Bounds on the pair-binding energy of an open chain of 9 sites in the attractive Hubbard model

The nine sites have one orbital each, and the eight bonds are 1–2–…–9. The Hamiltonian is H = −t Σ hᵢⱼ + U Σ nᵢ↑nᵢ↓, where hᵢⱼ = Σσ (c†ᵢσ cⱼσ + h.c.) hops along a bond. Here t = 1 and U = −2, so energies are in units of t.

E(N) is the lowest energy of this finite lattice model with N electrons and any spin. We bound Δ = E(10) + E(8) − 2E(9).

Bounds are rounded outwards (lower ones down, upper ones up). Differences and percentages come from the printed numbers.

The one-electron levels are ±1.902, ±1.618, ±1.176, ±0.618 and 0, so nine free electrons leave an open shell, with one in the orbital at 0. Site by site, the frontier orbital is (0.45, 0, −0.45, 0, 0.45, 0, −0.45, 0, 0.45) at 0. The graph is bipartite, so particle–hole symmetry gives E(10) = E(8) − 2.

energy | N = 8 | N = 9 | N = 10 | second difference
free electrons | −10.628 | −10.628 | −10.628 | 0.000
least interaction energy | −8 | −8 | −10 | −2
best determinant found (upper bounds) | −14.386 | −15.061 | −16.386 | −0.650
Lanczos vector (upper bounds) | −14.971 | −15.706 | −16.971 | −0.530

The Lanczos vectors have spins 0, 1/2 and 0. To prove Δ < 0, a lower bound on E(9) must exceed the mean of its neighbours' upper bounds, −15.971. For each N we minimize ⟨H⟩ over moments for which ⟨A†B⟩ is a positive semidefinite matrix and ⟨A†(Σnᵢ − N)⟩ = 0, averaging over the symmetry (1↔9, 2↔8, 3↔7, 4↔6), and verify the dual solution in interval arithmetic. For N = 9 every multiplet has a member with total Sᶻ = ½, so that is fixed too. Rung 0 draws A and B from 1, cᵢσ, nᵢ, nᵢ↑nᵢ↓, cᵢ↑cᵢ↓ and the spins Sᵢ, and each later rung adds a family, all together with adjoints, spin-rotated images and i ↔ j.

rung | added | most moments | seconds | E(8) ≥ | E(9) ≥ | E(10) ≥ | Δ ≥ | Δ ≤
0 | – | 166 | 0.1 | −18.628 | −18.628 | −20.628 | −7.844 | 5.314
1 | nᵢ↓cᵢ↑ on the 9 sites | 222 | 0.2 | −15.341 | −16.145 | −17.341 | −1.270 | 0.348
2 | c†ⱼ↓cᵢ↑cᵢ↓ on the 8 bonds | 388 | 0.5 | −15.286 | −16.035 | −17.286 | −1.160 | 0.128
3 | nᵢcⱼ↑ on the 8 bonds | 640 | 1.2 | −15.107 | −15.898 | −17.107 | −0.802 | −0.146
4 | c†c and cc on all 36 pairs (the D, Q and G conditions) | 1764 | 11 | −15.048 | −15.796 | −17.048 | −0.684 | −0.350
5 | c†ₖ↓cᵢ↑cᵢ↓ on the 7 pairs i, k two bonds apart | 1988 | 12 | −15.031 | −15.783 | −17.031 | −0.650 | −0.376
6 | nᵢcₖ↑ on the 7 pairs i, k two bonds apart | 2268 | 17 | −15.026 | −15.774 | −17.026 | −0.640 | −0.394
7 | Sᶻᵢcⱼ↑ + S⁻ᵢcⱼ↓ on the 8 bonds | 2693 | 26 | −15.002 | −15.746 | −17.002 | −0.592 | −0.450

Rung 3 is the first to prove Δ < 0, so no chemical potential makes N = 9 the ground state. Moving one electron between two separate copies that hold 9 each lowers their total energy by 0.450 to 0.592. Rung 6 shows that the determinants' −0.650 is too low. The last brackets on the three energies are 0.031, 0.040 and 0.031 wide, which makes that on Δ 0.142 wide, or 27% of the trial states' |Δ|.

Rung 7 gives these bounds when it is told less about the sector. With only the mean number fixed, it admits an equal mixture of 8 and 10 electrons, so no list of operators could prove Δ < 0.

rung 7 with | E(8) ≥ | E(9) ≥ | E(10) ≥ | Δ ≥ | Δ ≤
no condition on Sᶻ | −15.002 | −15.967 | −17.002 | −0.592 | −0.008
only ⟨Σnᵢ⟩ = N | −15.002 | −16.030 | −17.002 | −0.592 | 0.118

These are some of the last rung's uncertified moments, with the symmetry-averaged trial states' in brackets.

moment | N = 8 | N = 9 | N = 10
⟨n₁⟩ | 0.724 (0.718) | 1.000 (1.000) | 1.276 (1.282)
⟨n₂⟩ | 1.081 (1.095) | 1.000 (1.000) | 0.919 (0.905)
⟨n₃⟩ | 0.733 (0.715) | 1.000 (1.000) | 1.267 (1.285)
⟨n₄⟩ | 1.097 (1.117) | 1.000 (1.000) | 0.903 (0.883)
⟨n₅⟩ | 0.731 (0.711) | 1.000 (1.000) | 1.269 (1.289)
Σ⟨nᵢ↑nᵢ↓⟩ | 2.583 (2.550) | 2.904 (2.857) | 3.583 (3.550)

Around other electron numbers, rung 6 gives:

N | E(N) ≥ | E(N) ≤ | Δ ≥ | trial Δ | Δ ≤
5 | −10.089 | −10.062 | – | – | –
6 | −12.161 | −12.125 | 0.814 | 0.892 | 0.964
7 | −13.347 | −13.296 | −0.595 | −0.504 | −0.402
8 | −15.026 | −14.971 | 0.821 | 0.940 | 1.050
9 | −15.774 | −15.706 | −0.640 | −0.530 | −0.394
10 | −17.026 | −16.971 | 0.821 | 0.940 | 1.050
11 | −17.347 | −17.296 | −0.595 | −0.504 | −0.402
12 | −18.161 | −18.125 | 0.814 | 0.892 | 0.964
13 | −18.089 | −18.062 | – | – | –